Choosing N-representability conditions beyond P, Q and G: 6 electrons in 8 orbitals of [HOCH₂···H···BeH]⁺ with H1 2.39 Å from C and 1.29 Å from Be

The reacting complex [HOCH₂···H···BeH]⁺, with H1 2.39 Å from C and 1.29 Å from Be, in a straight line. Bond lengths in Å: C–O 1.41; C–H4 1.09. We keep 6 electrons in 8 localized RHF/6-31G* orbitals, and freeze the other 16. Filled in the mean field: 1 = σ(C–O), 2 = σ(C–H4), 3 = σ(H1–Be). Empty: 4 = p(Be), 5 = π*(C–O), 6 = σ*(H1–Be), 7 = σ*(C–O), 8 = σ*(C–H4).

H = Σ h_pq E_pq + ½ Σ (pq|rs)(E_pq E_rs − δ_qr E_ps), where E_pq = a_p†a_q + b_p†b_q, and a and b annihilate up and down electrons. Our bounds are for this finite model, defined by these rounded integrals, with h_pq = h_qp, (pq|rs) = (qp|rs) = (rs|pq) and all others zero. Repulsion integrals under 10 were replaced by their mean field. All energies are in millihartree.
h11 = −3299, h22 = −2947, h33 = −2012, h44 = −1150, h55 = −2521, h66 = −1130, h77 = −2265, h88 = −1967, h12 = −140, h13 = 11, h15 = −28, h17 = −81, h18 = −39, h23 = −13, h25 = 18, h27 = −86, h28 = −223, h35 = 138, h36 = −198, h37 = 16, h38 = −20, h46 = 1, h47 = 5, h48 = 1, h56 = 17, h57 = −38, h58 = 30, h67 = 9, h68 = −13, h78 = −25
(11|11) = 835, (11|22) = 402, (11|33) = 184, (11|44) = 125, (11|55) = 499, (11|66) = 159, (11|77) = 684, (11|88) = 382, (22|22) = 729, (22|33) = 200, (22|44) = 132, (22|55) = 469, (22|66) = 171, (22|77) = 461, (22|88) = 648, (33|33) = 558, (33|44) = 315, (33|55) = 249, (33|66) = 510, (33|77) = 196, (33|88) = 191, (44|44) = 365, (44|55) = 151, (44|66) = 330, (44|77) = 130, (44|88) = 128, (55|55) = 565, (55|66) = 212, (55|77) = 522, (55|88) = 436, (66|66) = 505, (66|77) = 168, (66|88) = 164, (77|77) = 650, (77|88) = 431, (88|88) = 644
(12|12) = 11, (15|15) = 22, (17|17) = 167, (18|18) = 10, (25|25) = 37, (27|27) = 30, (28|28) = 157, (34|34) = 24, (35|35) = 29, (36|36) = 115, (46|46) = 33, (57|57) = 43, (58|58) = 24, (78|78) = 22
(11|12) = 15, (11|13) = −10, (11|15) = 28, (11|17) = −103, (11|27) = 43, (11|28) = 80, (11|35) = −50, (11|36) = 21, (11|57) = −46, (11|58) = 14, (11|78) = 20, (22|12) = 10, (22|17) = 84, (22|18) = 19, (22|25) = 13, (22|28) = 22, (22|35) = −53, (22|36) = 25, (22|37) = −13, (22|38) = 10, (22|57) = 31, (22|78) = 11, (33|17) = 16, (33|25) = −16, (33|28) = 20, (33|35) = 68, (33|36) = 106, (33|37) = 11, (33|56) = 30, (44|35) = 34, (44|36) = −30, (55|15) = −14, (55|17) = 44, (55|25) = −16, (55|28) = 108, (55|35) = −60, (55|36) = 40, (66|17) = 11, (66|25) = −12, (66|28) = 14, (66|35) = 67, (66|36) = 95, (66|37) = 11, (66|56) = 29, (77|12) = 12, (77|15) = 18, (77|17) = −24, (77|27) = 27, (77|28) = 102, (77|35) = −55, (77|36) = 24, (77|57) = −19, (77|58) = 14, (77|78) = 10, (88|17) = 75, (88|18) = 16, (88|25) = 12, (88|28) = −30, (88|35) = −48, (88|36) = 23, (88|37) = −11, (88|38) = 10, (88|57) = 23
(12|27) = 15, (12|78) = 12, (15|17) = −21, (17|28) = 34, (17|35) = −10, (17|57) = 35, (18|27) = 12, (18|78) = 13, (25|28) = −11, (25|57) = 10, (25|58) = 25, (27|78) = 22, (28|35) = −16, (34|46) = −25, (35|36) = 16, (36|56) = 27

How cheaply can we bound the energy E of the lowest singlet to within 0.4? The variational 2-RDM (two-electron reduced density matrix) lower bound, or bootstrap, is a semidefinite program. Its unknowns are the one- and two-body moments (expectation values), and it minimizes ⟨H⟩ under conditions that the true state meets. The moments that it finds, the minimizer, need not be those of any state. They can be taken real, and averaged over spin rotations. We start with the sum rules ⟨N⟩ = 6, ⟨E_pq N⟩ = 6⟨E_pq⟩ and ⟨S²⟩ = 0, and with ⟨O†O⟩ ≥ 0 for every O that removes two electrons (the P condition), adds two (Q) or moves one (G). At each step we try further conditions, going on to larger ones, up to a limit, if none gains much. We shortlist them by their results, and from that list keep the cheapest that meets the target, or else the cheapest that gains at least half as much as the best.

For orbital 1, say, α1 = a1†a1, β1 = b1†b1, α1′ = 1 − α1, n1 = E11, m1 = 2 − n1, S1 is its spin, and z1, s1 and d1 project on zero, single and double occupation. A configuration lists the number of electrons in each orbital. The upper bound comes from a truncated configuration-interaction (CI) trial state, here multireference CISD (up to two electrons moved from 22200000, 20200002 or 02200020), at −11314.273. Its main configurations, with their weights rounded down, are 22200000 97.5%, 20200002 0.76%, 02200020 0.59%, 22000200 0.54%, 20202000 0.09%, 11200011 0.07%. We build several such states with the help of full CI, which is affordable here, and pick one with a small error. Full CI also guides the search, by showing how much is left to gain. Numbers are computed in floating point unless they are called proved. Proved bounds are rounded outwards. Unproved energies and gains can be off by 1 in their last digit, as we round them so that they add up. Working uses the printed numbers, an expectation value given without working uses the unrounded moments, and a 0 may be a small number rounded.

Step 1. P, Q and G give −11316.703, which leaves a gap of 2.430. We show a few of the moments, rounded, in units of 10⁻⁴. We mostly pick ones that differ a lot from the trial state's, or that a test below depends on.
moment | meaning | trial state | minimizer
d7 | σ*(C–O) doubly occupied | 63 | 70
m1m3 | holes in σ(C–O) times holes in σ(H1–Be) | 3 | 177
m2n7 | holes in σ(C–H4) times electrons in σ*(C–O) | 19 | 72
m3n7 | holes in σ(H1–Be) times electrons in σ*(C–O) | 3 | 167
E71² | a pair from σ(C–O) to σ*(C–O) | −1551 | −1611
E82² | a pair from σ(C–H4) to σ*(C–H4) | −1758 | −1817
E12E87 | electrons from σ(C–H4) to σ(C–O) and from σ*(C–O) to σ*(C–H4) | −82 | −124
Against the trial state, the minimizer changes the terms of H that move no electrons by +3.84. Among the others, it saves most on moving a pair from σ(C–O) to σ*(C–O) (−1.00), then a pair from σ(C–H4) to σ*(C–H4) (−0.93), then two electrons from σ(C–O) and σ(C–H4) to σ*(C–O) and σ*(C–H4) (−0.59).
With K = n4 + n5 + n6 + n7 + n8 electrons excited, ⟨K(K − 1)⟩/⟨K⟩ would be 1 for double excitations alone. It is 1.02 in the trial state and 2.22 in the minimizer, whose excitations come in larger bunches.

Erdahl's T1 condition is ⟨O†O + OO†⟩ ≥ 0 for any sum O of products of three annihilators. The three-body terms cancel. T2 is like T1, but for products of a creator followed by two annihilators. The negative eigenvalues of the whole T1 matrix, over spin orbitals, add up to −501 in those units, with most weight on products of the orbitals 127 (10%), 157 (7%), 335 (6%) and 278 (6%). Those of T2 add up to −3788, led by 7†16 (3%), 7†17 (3%), 6†37 (2%) and 1†37 (2%).

To find the numbered tests, we scan thousands of simple inequalities at the minimizer, and pick a few that it breaks, favouring short ones with a large estimated gain. For contrast, we sometimes add one that it meets.

(1) This tests the amplitude for moving two electrons from σ(C–H4) and σ*(C–O) to σ(C–O) and σ*(C–H4) with the T2 operators u = b7†a1a7, v = b7†a1a5 and w = b8†a2a7, writing (u,v) for ⟨u†v + vu†⟩.
(u,u) = ⟨α1α7β7′ + α1′α7′β7⟩ = ⟨½ n7 − d7 + ⅔ S1·S7⟩ = ½(148) − 70 + ⅔(−3) = 2
(v,v) = ⟨α1α5β7′ + α1′α5′β7⟩ = ⟨½ n5 − ¼ m1n5 + ¼ m1n7 − ¼ n5n7 + ⅓ S1·S5 + ⅓ S1·S7 + ⅓ S5·S7⟩ = ½(78) − ¼(50) + ¼(285) − ¼(29) + ⅓(0) + ⅓(−3) + ⅓(0) = 89.5
(w,w) = ⟨α2α7β8′ + α2′α7′β8⟩ = ⟨½ n7 − ¼ m2n7 + ¼ m2n8 − ¼ n7n8 + ⅓ S2·S7 + ⅓ S2·S8 + ⅓ S7·S8⟩ = ½(148) − ¼(72) + ¼(370) − ¼(42) + ⅓(3) + ⅓(−6) + ⅓(−5) ≈ 135
(u,v) = ⟨a7†a5 − a7†a5α1′ − a7†a5β7⟩ = ⟨½ E75 − ½ E75n7 − ⅙ E75m1 − ⅙ E71E15⟩ = ½(−8) − ½(−14) − ⅙(−39) − ⅙(−17) ≈ 12.3
(u,w) = ⟨−a1†b8†b7a2⟩ = ⟨−⅓ E12E87 − ⅙ E82E17⟩ = −⅓(−124) − ⅙(80) = 28
(v,w) = 0
For O = 6u − v − w, (O,O) = 36(2) + 89.5 + 135 − 12(12.3) − 12(28) + 2(0) ≈ −187, which is impossible. The trial state gives 32.

(2) This tests the amplitude for moving two electrons from σ(C–H4) and σ*(C–O) to σ(C–O) and σ*(C–H4) with the T1 operators u = a1b2a7, v = b1a2a7 and w = a1b1a8.
(u,u) = ⟨α1β2α7 + α1′β2′α7′⟩ = ⟨½ n7 + ¼ m1m2 − ¼ m1n7 − ¼ m2n7 − ⅓ S1·S2 + ⅓ S1·S7 − ⅓ S2·S7⟩ = ½(148) + ¼(56) − ¼(285) − ¼(72) − ⅓(−5) + ⅓(−3) − ⅓(3) ≈ −1.6, which is already impossible
(v,v) = ⟨β1α2α7 + β1′α2′α7′⟩ = ⟨½ n7 + ¼ m1m2 − ¼ m1n7 − ¼ m2n7 − ⅓ S1·S2 − ⅓ S1·S7 + ⅓ S2·S7⟩ = ½(148) + ¼(56) − ¼(285) − ¼(72) − ⅓(−5) − ⅓(−3) + ⅓(3) ≈ 2.4
(w,w) = ⟨α1β1α8 + α1′β1′α8′⟩ = ⟨½ n8 + z1 − ½ m1n8⟩ = ½(190) + 73 − ½(33) = 151.5
(u,v) = ⟨−a1†b2†b1a2⟩ = ⟨⅔ S1·S2⟩ = ⅔(−5) ≈ −3.3
(u,w) = ⟨a8†b1†b2a7⟩ = ⟨⅓ E12E87 + ⅙ E82E17⟩ = ⅓(−124) + ⅙(80) = −28
(v,w) = ⟨−a1†a8†a7a2⟩ = ⟨−⅙ E12E87 + ⅙ E82E17⟩ = −⅙(−124) + ⅙(80) = 34
For O = 3u − 2v + w, (O,O) = 9(−1.6) + 4(2.4) + 151.5 − 12(−3.3) + 6(−28) − 4(34) ≈ −118, which is impossible. The trial state gives 44.

T2′ extends T2 by letting each of its two squares add its own single annihilators, on any of the same orbitals, to O. Braces limit O to some orbitals. Three sets in braces give the orbitals for each of O's three factors. Doublet or quartet limits O to that spin.
A condition's cost is its number of Lagrange multipliers: one for an equation or inequality, and r(r + 1)/2 for each spin block with r rows, which makes 6304 for P, Q and G. Its least eigenvalue is that of its matrix at the current minimizer, in the moments' units, with a row for each distinct product of operators. Its gain is the rise in the bound when we add it and solve again.
To search for good orbitals for a type of condition, we estimate the gains of many choices, solve with up to three of the most promising, and list the best. Other candidates may just take the orbitals of a numbered test. In all we solve with 12 conditions, and list 7.
condition | cost | least eigenvalue | gain
(1) with any coefficients | 6 | −5.1 | 0.201
T1 on {1}{1,2}{7,8} | 24 | −9.4 | 0.095
T2 on {7,8}†{1,2}{5,7} | 172 | −5.3 | 0.228
T2′ on {1,7,8} | 606 | −7.9 | 0.114
T1 on {1,2,5,7,8} | 875 | −13 | 1.275
doublet T2 on {1,2,7,8}†{7,8}{1,2,7} | 990 | −13 | 0.580
T2 on {1,2,5,7,8}†{1,2}{7,8} | 1030 | −10 | 0.695
We keep T1 on {1,2,5,7,8}, and the gap falls to 1.155.

Step 2. The unit is now 10⁻⁵.
moment | meaning | trial state | minimizer
z3 | σ(H1–Be) empty | 687 | 753
m1m3 | holes in σ(C–O) times holes in σ(H1–Be) | 31 | 1592
m3n7 | holes in σ(H1–Be) times electrons in σ*(C–O) | 33 | 1448
E52² | a pair from σ(C–H4) to π*(C–O) | −6109 | −7503
E53m3 | an electron from σ(H1–Be) to π*(C–O), times holes in σ(H1–Be) | 64 | 168
⟨K(K − 1)⟩/⟨K⟩ is 2.10, against 1.02 in the trial state.

The negative eigenvalues of T1 add up to −3457, led by 335 (8%), 235 (7%), 167 (6%) and 157 (5%). Those of T2 add up to −29108, led by 6†35 (3%), 7†17 (2%), 5†68 (2%) and 8†35 (2%).

(3) X = m1 − n6, or 2 less the electrons in σ(C–O) and σ*(H1–Be), takes integer values, so X² ≥ X.
⟨X⟩ = ⟨m1 − n6⟩ = 1496 − 1182 = 314
⟨X²⟩ = ⟨m1 + n6 + 2 z1 + 2 d6 − 2 m1n6⟩ = 1496 + 1182 + 2(686) + 2(573) − 2(1328) = 2540
⟨½X(X − 1)⟩ = ½(2540) − ½(314) = 1113, so it holds. The trial state gives 2309.

(4) This tests the amplitude for moving an electron from σ(H1–Be) to π*(C–O) with the T2 operators u = b3†a3a6, v = b5†a3a6 and w = b5†a5a6.
(u,u) = ⟨α3β3′α6 + α3′β3α6′⟩ = ⟨½ m3 − z3 + ⅔ S3·S6⟩ = ½(1585) − 753 + ⅔(0) = 39.5
(v,v) = ⟨α3β5′α6 + α3′β5α6′⟩ = ⟨½ n6 + ¼ m3n5 − ¼ m3n6 − ¼ n5n6 + ⅓ S3·S5 + ⅓ S3·S6 + ⅓ S5·S6⟩ = ½(1182) + ¼(1126) − ¼(2355) − ¼(534) + ⅓(−47) + ⅓(0) + ⅓(−22) ≈ 127
(w,w) = ⟨α5β5′α6 + α5′β5α6′⟩ = ⟨½ n5 − d5 + ⅔ S5·S6⟩ = ½(723) − 282 + ⅔(−22) ≈ 65
(u,v) = ⟨b5†b3α3′ − b5†b3α6⟩ = ⟨½ E53m3 − ⅓ E53n6 − ⅙ E63E56⟩ = ½(168) − ⅓(−52) − ⅙(25) ≈ 97
(u,w) = ⟨−a3†b5†b3a5⟩ = ⟨⅔ S3·S5⟩ = ⅔(−47) ≈ −31
(v,w) = ⟨−a5†a3β5 + a5†a3α6⟩ = ⟨−½ E53n5 + ⅙ E53n6 − ⅙ E63E56⟩ = −½(136) + ⅙(−52) − ⅙(25) ≈ −81
For O = 3u − 2v − w, (O,O) = 9(39.5) + 4(127) + 65 − 12(97) − 6(−31) + 4(−81) = −373.5, which is impossible. The trial state gives 539.

We can ask that a few orbitals have a positive reduced density matrix, with only the electron numbers and spins that the other orbitals can complete. Its higher moments are new unknowns, shared with any other condition on those orbitals. A density matrix has a row for each allowed state. Higher moments are chosen to make the least eigenvalue as large as possible, even where kept conditions share them.
We solve with 22 conditions, and list 12. From a long list like this one we also drop some at random, but never the best of all.
condition | cost | least eigenvalue | gain
(4) with any coefficients | 6 | −28 | 0.032
(3) for every choice of orbitals | 28 | – | 0.000
density matrix of {3,5,6} | 105 | −11 | 0.133
quartet T2 on {2,3,5,8} | 300 | −99 | 0.102
doublet T2 on {3,5,6}†{3,6}{3,5,6} | 300 | −121 | 0.101
T2′ on {3,5,6} | 606 | −167 | 0.105
T1 on {3,4,5,6,8} | 875 | −106 | 0.125
density matrix of {3,4,5,6} | 902 | −3.7 | 0.360
T2 on {1,2,5,7,8}†{1,2}{7,8} | 1030 | −25 | 0.069
T2′ on {2,3,5}†{1,3,6}{5,6,7} | 2316 | −74 | 0.090
doublet T2 on {3,5,6,8}†{2,3,6}{5,6,8} | 2346 | −138 | 0.131
T1 on {2,3,4,5,6,8} | 2695 | −161 | 0.198
The last addition has cut the gain of T2 on {1,2,5,7,8}†{1,2}{7,8} from 0.695 to 0.069. We keep the density matrix of {3,4,5,6}, and the gap falls to 0.795.

Step 3. The unit is now 10⁻⁴.
moment | meaning | trial state | minimizer
m3n7 | holes in σ(H1–Be) times electrons in σ*(C–O) | 3 | 165
m3n8 | holes in σ(H1–Be) times electrons in σ*(C–H4) | 7 | 39
n6n7 | electrons in σ*(H1–Be) times electrons in σ*(C–O) | 1 | 155
E52² | a pair from σ(C–H4) to π*(C–O) | −611 | −697
E73m2 | an electron from σ(H1–Be) to σ*(C–O), times holes in σ(C–H4) | −2 | −63
⟨K(K − 1)⟩/⟨K⟩ is 1.90, against 1.02 in the trial state.

The negative eigenvalues of T1 add up to −356, led by 116 (8%), 137 (8%), 337 (7%) and 238 (6%). Those of T2 add up to −2493, led by 7†16 (6%), 6†37 (4%), 7†17 (3%) and 3†16 (3%).

(5) This tests the amplitude for moving an electron from σ(H1–Be) to σ*(C–O) with the T1 operators u = a2b3a8, v = a2b7a8 and w = b1a2a8.
(u,u) = ⟨α2β3α8 + α2′β3′α8′⟩ = ⟨½ n8 + ¼ m2m3 − ¼ m2n8 − ¼ m3n8 − ⅓ S2·S3 + ⅓ S2·S8 − ⅓ S3·S8⟩ = 4
(v,v) = ⟨α2β7α8 + α2′β7′α8′⟩ = ⟨½ m2 − ¼ m2n7 − ¼ m2n8 + ¼ n7n8 − ⅓ S2·S7 + ⅓ S2·S8 − ⅓ S7·S8⟩ = 12
(w,w) = ⟨β1α2α8 + β1′α2′α8′⟩ = ⟨½ n8 + ¼ m1m2 − ¼ m1n8 − ¼ m2n8 − ⅓ S1·S2 − ⅓ S1·S8 + ⅓ S2·S8⟩ = 8
(u,v) = ⟨−b7†b3α2′ + b7†b3α8⟩ = ⟨−⅓ E73m2 + ⅓ E73n8 + ⅙ E72E23 + ⅙ E83E78⟩ = 11
(u,w) = ⟨b3†b1α2′ − b3†b1α8⟩ = ⟨⅓ E31m2 − ⅓ E31n8 − ⅙ E32E21 − ⅙ E81E38⟩ = 4
(v,w) = ⟨b7†b1α2′ − b7†b1α8⟩ = ⟨⅓ E71m2 − ⅓ E71n8 − ⅙ E72E21 − ⅙ E81E78⟩ = 1
For O = 3u − 2v − w, (O,O) = 9(4) + 4(12) + 8 − 12(11) − 6(4) + 4(1) = −60, which is impossible. The trial state gives 69. Mixing in 60/129 ≈ 47% of the trial state would repair it, so alone it can close at most that much of the gap.

(6) This tests the amplitude for moving a pair from σ(C–O) to σ*(C–O) with the T2 operators u = b6†a7b7 and v = b6†a1b1.
(u,u) = ⟨β6′α7β7 + β6α7′β7′⟩ = ⟨½ n6 + d7 − ½ n6n7⟩ = ½(116) + 64 − ½(155) = 44.5
(v,v) = ⟨α1β1β6′ + α1′β1′β6⟩ = ⟨1 − m1 − ½ n6 + z1 + ½ m1n6⟩ = 10000 − 146 − ½(116) + 67 + ½(146) = 9936
(u,v) = ⟨a7†b7†b1a1⟩ = ⟨½ E71²⟩ = ½(−1562) = −781
For O = 13u + v, (O,O) = 169(44.5) + 9936 + 26(−781) = −2849.5, which is impossible. The trial state gives 9779.

(7) An orbital that is empty or doubly occupied acts as a spin ½ (Anderson's pseudospin), which adding a pair flips. W = ¼[(n6 − 1)(n7 − 1) − (E67² + E76²)] is a product of the pseudospins of σ*(H1–Be) and σ*(C–O). It is ¼ or −¾ if neither is singly occupied, and otherwise 0. So W ≤ ¼(1 − s7).
⟨¼(1 − s7) − W⟩ = ⟨¼ n6 + ½ d7 − ¼ n6n7 + ½ E76²⟩ = ¼(116) + ½(64) − ¼(155) + ½(−7) = 18.75, so it holds. The trial state gives 59.

We solve with 11 conditions, and list 9.
condition | cost | least eigenvalue | gain
(5) alone | 1 | – | 0.007
(7) alone | 1 | – | 0.000
(5) with any coefficients | 6 | −4.3 | 0.007
T2 on {6}†{1,7}{1,7} | 11 | −16 | 0.003
T1 on {1,8}{1,2,7}{1,3,7,8} | 423 | −9.7 | 0.048
T2 on {1,6,7} | 423 | −29 | 0.018
quartet T2 on {1,2,5,7,8} | 1275 | −3.1 | 0.198
doublet T2 on {1,2,3,6,7,8}†{1,7}{1,2,6,7} | 2628 | −39 | 0.061
T1 on {2,3,4,5,6,8} | 2695 | −2.4 | 0.005
We keep quartet T2 on {1,2,5,7,8}, and the gap falls to 0.597.

Step 4.
moment | meaning | trial state | minimizer
m1m3 | holes in σ(C–O) times holes in σ(H1–Be) | 3 | 167
m3n7 | holes in σ(H1–Be) times electrons in σ*(C–O) | 3 | 173
m3n8 | holes in σ(H1–Be) times electrons in σ*(C–H4) | 7 | 35
E63² | a pair from σ(H1–Be) to σ*(H1–Be) | −1474 | −1492
E73m2 | an electron from σ(H1–Be) to σ*(C–O), times holes in σ(C–H4) | −2 | −48
Against the trial state, the minimizer changes the terms of H that move no electrons by +1.50. Among the others, it saves most on moving a pair from σ(H1–Be) to σ*(H1–Be) (−0.21), then a pair from σ(H1–Be) to π*(C–O) (−0.19), then a pair from σ(C–H4) to σ*(C–H4) (−0.18).
⟨K(K − 1)⟩/⟨K⟩ is 1.89, against 1.02 in the trial state.

The negative eigenvalues of T1 add up to −358, led by 337 (10%), 116 (9%), 238 (7%) and 137 (6%). Those of T2 add up to −2388, led by 7†16 (6%), 6†37 (5%), 3†16 (4%) and 1†37 (4%).

(8) This tests the amplitude for moving an electron from σ(H1–Be) to σ*(C–O) with the T1 operators u = a2b3a8 and v = a2b7a8.
(u,u) = ⟨α2β3α8 + α2′β3′α8′⟩ = ⟨½ n8 + ¼ m2m3 − ¼ m2n8 − ¼ m3n8 − ⅓ S2·S3 + ⅓ S2·S8 − ⅓ S3·S8⟩ = ½(178) + ¼(47) − ¼(343) − ¼(35) − ⅓(−1) + ⅓(−7) − ⅓(−1) ≈ 4.6
(v,v) = ⟨α2β7α8 + α2′β7′α8′⟩ = ⟨½ m2 − ¼ m2n7 − ¼ m2n8 + ¼ n7n8 − ⅓ S2·S7 + ⅓ S2·S8 − ⅓ S7·S8⟩ = ½(210) − ¼(41) − ¼(343) + ¼(15) − ⅓(2) + ⅓(−7) − ⅓(−5) ≈ 11.4
(u,v) = ⟨−b7†b3α2′ + b7†b3α8⟩ = ⟨−⅓ E73m2 + ⅓ E73n8 + ⅙ E72E23 + ⅙ E83E78⟩ = −⅓(−48) + ⅓(−12) + ⅙(−14) + ⅙(12) ≈ 11.7
For O = u − v, (O,O) = 4.6 + 11.4 − 2(11.7) = −7.4, which is impossible. The trial state gives 14.8. So alone it can close at most 7.4/22.2 ≈ 33% of the gap.

We solve with 14 conditions, and list 10.
condition | cost | least eigenvalue | gain
(8) alone | 1 | – | 0.004
T2′ on {3,6,7} | 606 | −44 | 0.049
doublet T2 on {3,6,7}†{3,6}{3,5,6,7} | 666 | −37 | 0.062
density matrix of {2,3,7,8} | 902 | −0.22 | 0.045
density matrices of {1,2,6,7} and {3,5,6,7} | 1804 | −1.2 | 0.114
T1 on {1,2,7,8}{1,2,3,5,8}{1,2,3,5,8} | 2226 | −12 | 0.110
doublet T2 on {1,2,3,6,7,8}†{1,7}{1,2,6,7} | 2628 | −39 | 0.050
T2 on {1,3,6,7}†{1,3,6,7}{1,5,6,7} | 5098 | −51 | 0.069
doublet T2 on {1,3,6,7,8}†{1,3,6,7}{1,5,6,7} | 6670 | −51 | 0.069
T1 on {1,2,3,4,5,7,8} | 6958 | −15 | 0.141
We keep the density matrices of {1,2,6,7} and {3,5,6,7}, and the gap falls to 0.483.

Step 5.
moment | meaning | trial state | minimizer
m2m3 | holes in σ(C–H4) times holes in σ(H1–Be) | 7 | 45
m2n7 | holes in σ(C–H4) times electrons in σ*(C–O) | 19 | 31
m3n8 | holes in σ(H1–Be) times electrons in σ*(C–H4) | 7 | 48
n4n7 | electrons in p(Be) times electrons in σ*(C–O) | 0 | 20
E53² | a pair from σ(H1–Be) to π*(C–O) | −504 | −562
⟨K(K − 1)⟩/⟨K⟩ is 1.33, against 1.02 in the trial state.

The negative eigenvalues of T1 add up to −150, led by 127 (11%), 238 (11%), 137 (7%) and 114 (6%). Those of T2 add up to −823, led by 7†14 (4%), 4†67 (3%), 3†17 (3%) and 3†23 (3%).

(9) This tests the amplitude for moving an electron from σ(C–H4) to σ(H1–Be) with the T1 operators u = a1a2a7 and v = a1a3a7.
(u,u) = ⟨α1α2α7 + α1′α2′α7′⟩ = ⟨½ n7 + ¼ m1m2 − ¼ m1n7 − ¼ m2n7 + ⅓ S1·S2 + ⅓ S1·S7 + ⅓ S2·S7⟩ = ½(142) + ¼(22) − ¼(262) − ¼(31) + ⅓(−6) + ⅓(−4) + ⅓(2) ≈ 0.6
(v,v) = ⟨α1α3α7 + α1′α3′α7′⟩ = ⟨½ n7 + ¼ m1m3 − ¼ m1n7 − ¼ m3n7 + ⅓ S1·S3 + ⅓ S1·S7 + ⅓ S3·S7⟩ = ½(142) + ¼(38) − ¼(262) − ¼(32) + ⅓(0) + ⅓(−4) + ⅓(−1) ≈ 5.3
(u,v) = ⟨−a3†a2α1′ + a3†a2α7⟩ = ⟨−⅙ E32m1 + ⅙ E32n7 − ⅙ E31E12 − ⅙ E72E37⟩ = −⅙(−11) + ⅙(3) − ⅙(−17) − ⅙(−4) ≈ 5.8
For O = 2u − v, (O,O) = 4(0.6) + 5.3 − 4(5.8) = −15.5, which is impossible. The trial state gives 3.5. So alone it can close at most 15.5/19 ≈ 82% of the gap.

(10) This tests the amplitude for moving a pair from p(Be) to σ*(H1–Be) with the T2 operators u = b4†a6b7 and v = b6†a4b7.
(u,u) = ⟨β4′α6β7 + β4α6′β7′⟩ = ⟨½ n4 − ¼ n4n6 − ¼ n4n7 + ¼ n6n7 + ⅓ S4·S6 − ⅓ S4·S7 − ⅓ S6·S7⟩ = ½(11) − ¼(0) − ¼(20) + ¼(2) + ⅓(0) − ⅓(0) − ⅓(0) = 1
(v,v) = ⟨α4β6′β7 + α4′β6β7′⟩ = ⟨½ n6 − ¼ n4n6 + ¼ n4n7 − ¼ n6n7 + ⅓ S4·S6 − ⅓ S4·S7 − ⅓ S6·S7⟩ = ½(115) − ¼(0) + ¼(20) − ¼(2) + ⅓(0) − ⅓(0) − ⅓(0) = 62
(u,v) = ⟨−a6†b6†b4a4⟩ = ⟨−½ E64²⟩ = −½(33) = −16.5
For O = 4u + v, (O,O) = 16(1) + 62 + 8(−16.5) = −54, which is impossible. The trial state gives 7.

We solve with 10 conditions, and list 8.
condition | cost | least eigenvalue | gain
(9) alone | 1 | – | 0.007
density matrix of {4,6,7} | 105 | −0.28 | 0.015
(10) for every choice of orbitals | 336 | – | 0.011
density matrix of {1,2,3,7} | 902 | −0.16 | 0.036
T1 on {1,2}{4,5,7,8}{1,3,4,5,8} | 2011 | −5.5 | 0.039
T2′ on {3,4,6,7} | 2928 | −3.6 | 0.013
T1 on {1,2,3,4,5,7,8} | 6958 | −7.1 | 0.096
T1 on {1,2,3,5,6,7,8} | 6958 | −7.3 | 0.113
We keep T1 on {1,2,3,5,6,7,8}, and the gap falls to 0.370.

These five additions cost 11814, and meet the target. Leaving out each addition in turn would lose 0.000, 0.215, 0.118, 0.053 and 0.113. So T1 on {1,2,5,7,8}, the costliest that the target can spare, could now be dropped, which would save 875 and leave a gap of 0.370. For comparison, P, Q and G would leave 0.666 with all of T1 at a cost of 15792, or 0.140 with all of T2′ at a cost of 164856.

For the conditions that we kept, the Lagrange multipliers write H as a constant plus terms with nonnegative expectation values (a sum-of-squares certificate, too long to print). Rounding them and the trial state, checking in exact arithmetic and rounding the result outwards proves −11314.644 ≤ E ≤ −11314.273.
Evaluating the certificate in the trial state shows where the remaining gap is, rounded so as to add up: 0.035 in P, 0.011 in Q, 0.166 in G, 0.028 in the density matrix of {3,4,5,6}, 0.037 in quartet T2 on {1,2,5,7,8}, 0.029 in the density matrices of {1,2,6,7} and {3,5,6,7} and 0.064 in T1 on {1,2,3,5,6,7,8}. The other condition has under 0.001. Full CI gives −11314.388, so 0.115 of the gap is the trial state's own error.